Sum-rule bounds on the π polarizability of FCHCHCHCHCHO

C₅H₅FO is the planar all-trans zigzag F–CH–CH–CH–CH–CH–O, numbered 1 to 7 in that order. Its chain bonds lie in the yz plane at ±30° to +y, with the even atoms towards +z, and all its angles are 120°. It has F1–C2 = 1.33, C2–C3 = 1.35, C3–C4 = 1.45, C4–C5 = 1.36, C5–C6 = 1.47, C6–O7 = 1.22 and C–H = 1.09 Å. Ĥ is the Coulomb Hamiltonian of 8 π electrons (44 more are frozen) in 7 orbitals: π₁² π₂² π₃² π₄² of Hartree–Fock (RHF) in cc-pVDZ, and the 3 virtual π combinations closest to the STO-3G space. Its rounded integrals define a finite-basis problem, not the continuum one. Energies are in Eh, with totals counted from E(RHF) = −366.521 Eh. The Fock levels are π₁ −0.710 (87% on F1), π₂ −0.535 (45% on O7), π₃ −0.461 (32% on C3), π₄ −0.337 (31% on C5), π₅ 0.135 (25% on C4), π₆ 0.276 (30% on C6) and π₇ 0.378. Percentages are uncertified weights of orbitals on atoms and, below, of vectors in excitations i → a of the RHF determinant (only the largest are listed).

ψ is the lowest of 490 ¹A′ states (in Cs). An excited state n, at ω above it, has strength s = |⟨n|Y|ψ⟩|², where Y sums the electrons' coordinates. Bound α_yy = 2Σs/ω, and likewise α_zz, in atomic units, from the sums m_k = Σsωᵏ, which are expectation values in ψ, and a sharp floor under ω. Bounds are rounded outwards. Widths are taken from the printed bounds; other table entries, intermediate steps and diagnostics use unrounded values.

Y takes ψ into 489 excited ¹A′ states, as 78% π₄ → π₅ and 5.2% π₃ → π₆. The lowest (23% π₄² → π₅²) has ω ≥ Δ = 0.305. Both ψ and Δ come from an untimed diagonalization, and are then verified. The sums are m₀ = 7.09663, m₁ = 2.57928, m₂ = 0.977341 and m₃ = 0.397158. Putting every ω at Δ gives Unsöld's α_yy ≤ 2m₀/Δ = 14.193/0.305 ≈ 46.6. The mean is a₁ = m₁/m₀ = 0.36345, so by convexity α_yy ≥ 14.193/0.36345 ≈ 39.0. With the variance b₁² = m₂/m₀ − a₁² ≈ 0.00562, the worst case is a 2×2 matrix with elements a₁, b₁ and a* that has one level at Δ. That needs a* = 0.305 + 0.00562/(0.36345 − 0.305) ≈ 0.4012, so α_yy ≤ 14.193/(0.36345 − 0.00562/0.4012) ≈ 40.7. From m₃ the true element is a₂ ≈ 0.6878, and 14.193/(0.36345 − 0.00562/0.6878) ≈ 39.94 is a lower bound again. In general the sums through m_2k fix k Lanczos steps, and α_yy = 2m₀/(a₁ − b₁²/(a₂ − b₂²/…)). As the derivatives of 1/ω alternate in sign, this is too low when cut off after a_k (Gauss), and too high when closed by the a* that puts a pole at Δ (Radau):
k | a_k | b_k | a* | α_yy ≥ | ≤ | width/middle
1 | 0.3635 | 0.07498 | 0.4012 | 39.0 | 40.7 | 4.3%
2 | 0.6878 | 0.2466 | 0.5172 | 39.94 | 40.15 | 0.52%
3 | 1.042 | 0.3283 | 0.5104 | 40.035 | 40.060 | 0.062%
4 | 1.379 | 0.5633 | 0.6702 | 40.0428 | 40.0474 | 0.011%

The 4 steps take 0.8 ms. At k = 2, Gauss puts the rounded strengths 6.769 at 0.347 and 0.328 at 0.704, and Radau 2.922 at 0.305, 4.072 at 0.393 and 0.103 at 0.871. The uncertified spectrum's main lines are 4.93 at 0.337 (74% π₄ → π₅), 1.42 at 0.352 (23% π₂ → π₅) and 0.498 at 0.524 (19% π₄ → π₆). Radau's pole at Δ gives 48% of its bound, but the real level only 0.056% of α_yy. The upper side has 50% of the unrounded slack. The oscillator strengths sum to 2m₁ = 5.16, against 8 active electrons.

Z takes ψ into 489 excited ¹A′ states, as 23% π₂ → π₇, 15% π₃ → π₇ and 15% π₃ → π₆. The lowest (23% π₄² → π₅²) has ω ≥ Δ = 0.305. Here m₀ = 1.586, so α_zz ≤ 3.173/0.305 ≈ 10.5, and then:
k | a_k | b_k | a* | α_zz ≥ | ≤ | width/middle
1 | 0.5636 | 0.1324 | 0.3728 | 5.62 | 6.15 | 9.0%
2 | 0.5740 | 0.2680 | 0.6619 | 5.951 | 6.033 | 1.4%
3 | 1.114 | 0.4971 | 0.8521 | 5.995 | 6.014 | 0.32%
4 | 1.524 | 0.5412 | 0.7408 | 6.0038 | 6.0078 | 0.067%

By each table's last row, the difference α_yy − α_zz lies in [34.0350, 34.0436], and its sign is settled at k = 1. At a frequency ν < 0.305, 2/ω becomes 1/(ω − ν) + 1/(ω + ν). At k = 4, the ν² coefficient of α_yy lies in [331.72, 332.37], and α_yy(ν) in:
ν | k = 1 | k = 2 | k = 4
0.091 | [41.6, 44.0] | [42.84, 43.20] | [42.997, 43.010]
0.18 | [51.7, 58.3] | [54.3, 56.0] | [54.886, 54.983]
0.27 | [87.1, 151.7] | [100, 129] | [104.3, 108.4]

Changing C5–C6 from 1.47 Å, with new orbitals:
C5–C6 | Δ | m₀ | a₁ | b₁ | α_yy at k = 1 | at k = 4
1.30 Å | 0.283 | 7.739 | 0.3418 | 0.0736 | [45.2, 47.3] | [46.4720, 46.4789]
1.60 Å | 0.315 | 6.702 | 0.3781 | 0.0753 | [35.4, 36.9] | [36.3258, 36.3297]
1.80 Å | 0.322 | 6.261 | 0.3953 | 0.0746 | [31.6, 32.9] | [32.4174, 32.4203]

So α_yy falls at each step from 1.30 Å to 1.80 Å.